Ising model on the bcc lattice, with J₁, J₂, Y and h

The infinite bcc lattice consists of the integer points (x, y, z) with all three coordinates even or all odd, with metric R² = x² + y² + z². Each site has a spin σ = ±1, and H = Σ J σᵢσⱼ + Σ Y σᵢσⱼσₖσₗ − Σ h σᵢ, counting each pair once, with couplings labelled by symmetry class. Y acts on every image of the tetrahedron (0,0,0), (2,0,0), (1,−1,1), (1,1,1) (6 per site).

class | R² | example | pairs per site
1 | 3 | (0,0,0) to (1,1,1) | 4
2 | 4 | (0,0,0) to (2,0,0) | 3

Bound the ground-state energy per site, E₀, for (J₁, J₂, Y, h) = (3, 3, −1, 8), (3, 1, 1, 1), (4, 1, 1, 1) and (−3, −1, 1, 3).

With spatial averages M = ⟨σ⟩, C = ⟨σᵢσⱼ⟩ and U = ⟨σᵢσⱼσₖσₗ⟩, the energy per site is E = 4J₁C₁ + 3J₂C₂ + 6YU − hM. An inequality that holds in every state of a small cluster can be averaged over all the cluster's symmetry images. That makes it a linear constraint on these moments in any configuration, periodic or not. Below, a, b, c, … are the values on a cluster's sites, in order, and brackets give the classes of their pairs. Each step adds a constraint that the last optimum violates, and minimizes E again. The steps were picked from a wider search, with the final certificate known.

For (3, 3, −1, 8), E = −8M + 12C₁ + 9C₂ − 6U. Term by term, E ≥ −35 at the moments (M, C₁, C₂, U) = (1, −1, −1, 1).
On the pair a (0,0,0), b (2,0,0) [in class 2], L₁ = ⟨(1−a)(1−b)⟩ = 1 − 2M + C₂ ≥ 0. It was −2 at the last optimum; now linear programming gives E ≥ −27 at (0, −1, −1, 1).
On the triangle a (0,0,0), b (2,0,0), c (1,1,1) [ac, bc in class 1; ab in 2], ⟨(a+b+c)²⟩ = 3 + 4C₁ + 2C₂ ≥ 1, as the sum is odd, so L₂ = 1 + 2C₁ + C₂ ≥ 0. It was −2; now E ≥ −17 at (1, −1, 1, 1).
On (0,0,0), (1,1,1) [in class 1], L₃ = ⟨(1−a)(1−b)⟩ = 1 − 2M + C₁ ≥ 0. It was −2; now E ≥ −47/3 at (1/3, −1/3, −1/3, 1).
On the tetrahedron a (0,0,0), b (2,0,0), c (1,−1,1), d (1,1,1) [ac, ad, bc, bd in 1; ab, cd in 2], ⟨(a+b+c+d−1)²⟩ = 5 − 8M + 8C₁ + 4C₂ ≥ 1, so L₄ = 1 − 2M + 2C₁ + C₂ ≥ 0. It was −2/3; now E ≥ −15 at (0, 0, −1, 1).
The certificate is E + 15 = 2L₂ + 4L₄ + 3(1 + C₂) + 6(1 − U), in which no term is negative. From above, a search of periodic cells suggests σ = −1 only where x + y + z ≡ 0, 1 mod 4 (4-site cell, B32 order). Per cell 8 of 16 and 12 of 12 pairs are antiparallel, which matches the optimum, so E₀ = −15.
Relative to the ordering energy (a uniformly random configuration’s energy minus this one’s), 15, the gap went 133%, 80%, 13%, 4.4%, 0, and dropping one constraint reopens it to 27% (L₂) or 4.4% (L₄). For general couplings the multipliers are (4J₁ − h)/2 on L₂, h/2 on L₄, 3J₂ − 2J₁ on (1 + C₂) and −6Y on (1 − U). Varying Y alone, the proof holds for Y ≤ 0.

For (3, 1, 1, 1), E = −M + 12C₁ + 3C₂ + 6U. With L₁ to L₄, E ≥ −15 at (0, −1, 1, −1).
On the tetrahedron a (0,0,0), b (2,0,0), c (1,−1,1), d (1,1,1) [ac, ad, bc, bd in 1; ab, cd in 2; abcd in U], ⟨(1−a)(1−b)(1−c)(1−d) + (1+a)(1+b)(1+c)(1+d)⟩ = 2 + 8C₁ + 4C₂ + 2U, so L₅ = 1 + 4C₁ + 2C₂ + U ≥ 0. It was −2; now E ≥ −37/4 at (1/4, −1/2, 1, −1).
On the tetrahedron a (0,0,0), b (2,0,0), c (1,−1,1), d (1,1,1), add these lines, whose means follow the arrows:
  −(ab + cd) → −2C₂
  abcd → U
Over 2⁴ states the least sum is −1, so L₆ = 1 − 2C₂ + U ≥ 0. It was −2; now E ≥ −13/2 at (1/2, 0, 0, −1).
The certificate is E + 13/2 = (1/2)L₁ + 3L₅ + (7/4)L₆ + (5/4)(1 + U). Take σ = −1 only where x + y + z ≡ 0 mod 4 (4-site cell, D0₃ order). Per cell 8 of 16 and 6 of 12 pairs are antiparallel, which matches the optimum, so E₀ = −13/2.
Relative to the ordering energy, 13/2, the gap went 131%, 42%, 0, and dropping one constraint reopens it to 85% (L₅) or 42% (L₆). Dropping just L₁ costs nothing. As C₂ = −(1/2)L₆ + (1/2)(1 + U), any configuration within ε of E₀ has −(2/7)ε ≤ C₂ ≤ (2/5)ε.

For (4, 1, 1, 1), E = −M + 16C₁ + 3C₂ + 6U. With L₁ to L₆, E ≥ −7 at (0, −1, 1, 1).
The certificate is E + 7 = (1/2)L₃ + (15/4)L₅ + (9/4)L₆ + (1/2)(1 + C₁). Take σ = −1 only where x ≡ 0 mod 2 (2-site cell, B2 order). Per cell 8 of 8 and 0 of 6 pairs are antiparallel, which matches the optimum, so E₀ = −7.
Relative to the ordering energy, 7, dropping one constraint reopens the gap to 100% (L₅) or 61% (L₆). Dropping just L₃ costs nothing. The simpler choice of σ = +1 everywhere has moments (1, 1, 1, 1), so the certificate's nonzero terms are L₅ = 8 and 1 + C₁ = 2, and it lies (15/4)·8 + (1/2)·2 = 31 above the lower bound.

For (−3, −1, 1, 3), E = −3M − 12C₁ − 3C₂ + 6U. With L₁ to L₆, E ≥ −39/2 at (1/2, 1, 0, −1).
On the sites of L₅, ⟨(1−a)(1−b)(1+c)(1+d) + (1+a)(1+b)(1−c)(1−d)⟩ = 2 − 8C₁ + 4C₂ + 2U, so L₇ = 1 − 4C₁ + 2C₂ + U ≥ 0. It was −4; now E ≥ −12 at (1, 1, 1, 1).
The certificate is E + 12 = (15/4)L₆ + (9/4)L₇ + 3(1 − M) + 3(1 − C₁). Take σ = +1 everywhere. Per cell 0 of 4 and 0 of 3 pairs are antiparallel, which matches the optimum, so E₀ = −12.
Relative to the ordering energy, 12, the gap went 63%, 0, and dropping one constraint reopens it to 44% (L₆) or 63% (L₇). For general couplings the multipliers are (12Y − 3J₂)/4 on L₆, (3J₂ + 12Y)/4 on L₇, h on (1 − M) and −4J₁ − 3J₂ − 12Y on (1 − C₁). Varying h alone, the proof holds for h ≥ 0.

The searches whose results were kept took 1 s.